Quantum Max Cut on a graph with 6 vertices and 12 edges, with weights

On 6 qubits, hᵢⱼ = (1 − SWAPᵢⱼ)/2 projects on a singlet. Bound the top eigenvalue λ of Σ w hᵢⱼ over the 12 edges:
w = 3 on 2–3, 2–4, 2–5, 3–6, 4–6, 5–6
w = 2 on 1–2, 1–6, 2–6
w = 1 on 3–4, 3–5, 4–5

Bounds are rounded outwards (lower ones down, upper ones up). Percentages come from the printed bounds, and the share of λ that the matching achieves is rounded down.

Any state's score bounds λ from below. A maximum cut, {1,3,4,5} | {2,6}, misses 2–6, 3–4, 3–5, 4–5, and scores 22/2 as a product state. Singlets on the matching 2–5, 4–6 leave 1/4 on the other edges, and score 6 + 21/4 = 11.25.

From above, a star of d edges has Σh ≤ (d+1)/2, so the positive parts of 2⟨h⟩ − 1 form a fractional matching. Its dual, yᵢ + yⱼ ≥ w with y = 5/2 on {2,6} and 1/2 on {3,4,5} (0 elsewhere), gives λ ≤ (27 + 6.5)/2 = 16.75.

Squares of Hermitian operators are nonnegative, and expand by h² = h and {hᵢⱼ, hᵢₖ} = (hᵢⱼ + hᵢₖ − hⱼₖ)/2. Images are under the 12 symmetries generated by (4 5), (3 4) and (2 6).
  (7 − 2h₁₂ − 3(h₂₃ + h₂₄ + h₂₅) − 4h₂₆)² = 49 − 11h₁₂ − 15(h₂₃ + h₂₄ + h₂₅) − 18h₂₆ − 3(h₁₃ + h₁₄ + h₁₅) − 4h₁₆ − 4.5(h₃₄ + h₃₅ + h₄₅) − 6(h₃₆ + h₄₆ + h₅₆), weight 4, 2 images
  (9 − 2h₁₂ − 4(h₂₃ + h₂₄ + h₂₅) − 5h₂₆)² = 81 − 15h₁₂ − 26(h₂₃ + h₂₄ + h₂₅) − 30h₂₆ − 4(h₁₃ + h₁₄ + h₁₅) − 5h₁₆ − 8(h₃₄ + h₃₅ + h₄₅) − 10(h₃₆ + h₄₆ + h₅₆), weight 1, 2 images
The weighted sum is ≥ 0, with constant 2×4×49 + 2×81 = 554. Dropping non-edges, each coefficient of −h should reach 40w:
  1–2, 1–6: 4×11 + 4×4 + 15 + 5 = 80
  2–3, 2–4, 2–5, 3–6, 4–6, 5–6: 4×15 + 4×6 + 26 + 10 = 120
  2–6: 2×4×18 + 2×30 = 204
  3–4, 3–5, 4–5: 2×4×4.5 + 2×8 = 52
So λ ≤ 554/40 = 13.85.

Diagonalization certifies 13.81173 ≤ λ ≤ 13.81174. Measured from the lower end, the stars are 21% off and these squares 0.28%. At level k of a hierarchy, a semidefinite program finds the best sum of squares of degree-k polynomials in Paulis or swaps:
  Pauli level 1 (5 moments): λ ≤ 19.5001, 41% off
  swap level 1 (13 moments): λ ≤ 13.8142, 0.018% off
  Pauli level 2 (13 moments): λ ≤ 13.81260, 0.0063% off
  swap level 2 (16 moments): λ ≤ 13.81174, <0.001% off

Total spin 3 scores 0. For each lower total spin S, the top eigenvalue, and its bound from swap level 1 with ⟨hS²⟩ = S(S+1)⟨h⟩ imposed:
  S = 2, irrep [5,1], dimension 6 − 1 = 5: x/2 ≈ 8.342, where x² − 21x + 72 = 0; bound 8.343
  S = 1, irrep [4,2], dimension 15 − 6 = 9: x/2 ≈ 13.812, where x² − 45x + 480 = 0; bound 13.812
  S = 0, irrep [3,3], dimension 20 − 15 = 5: 12; bound 12.001
Only S = 1 has a bound reaching λ.

By the printed squares alone, the matching achieves 11.25/13.85 ≥ 81.2% of λ.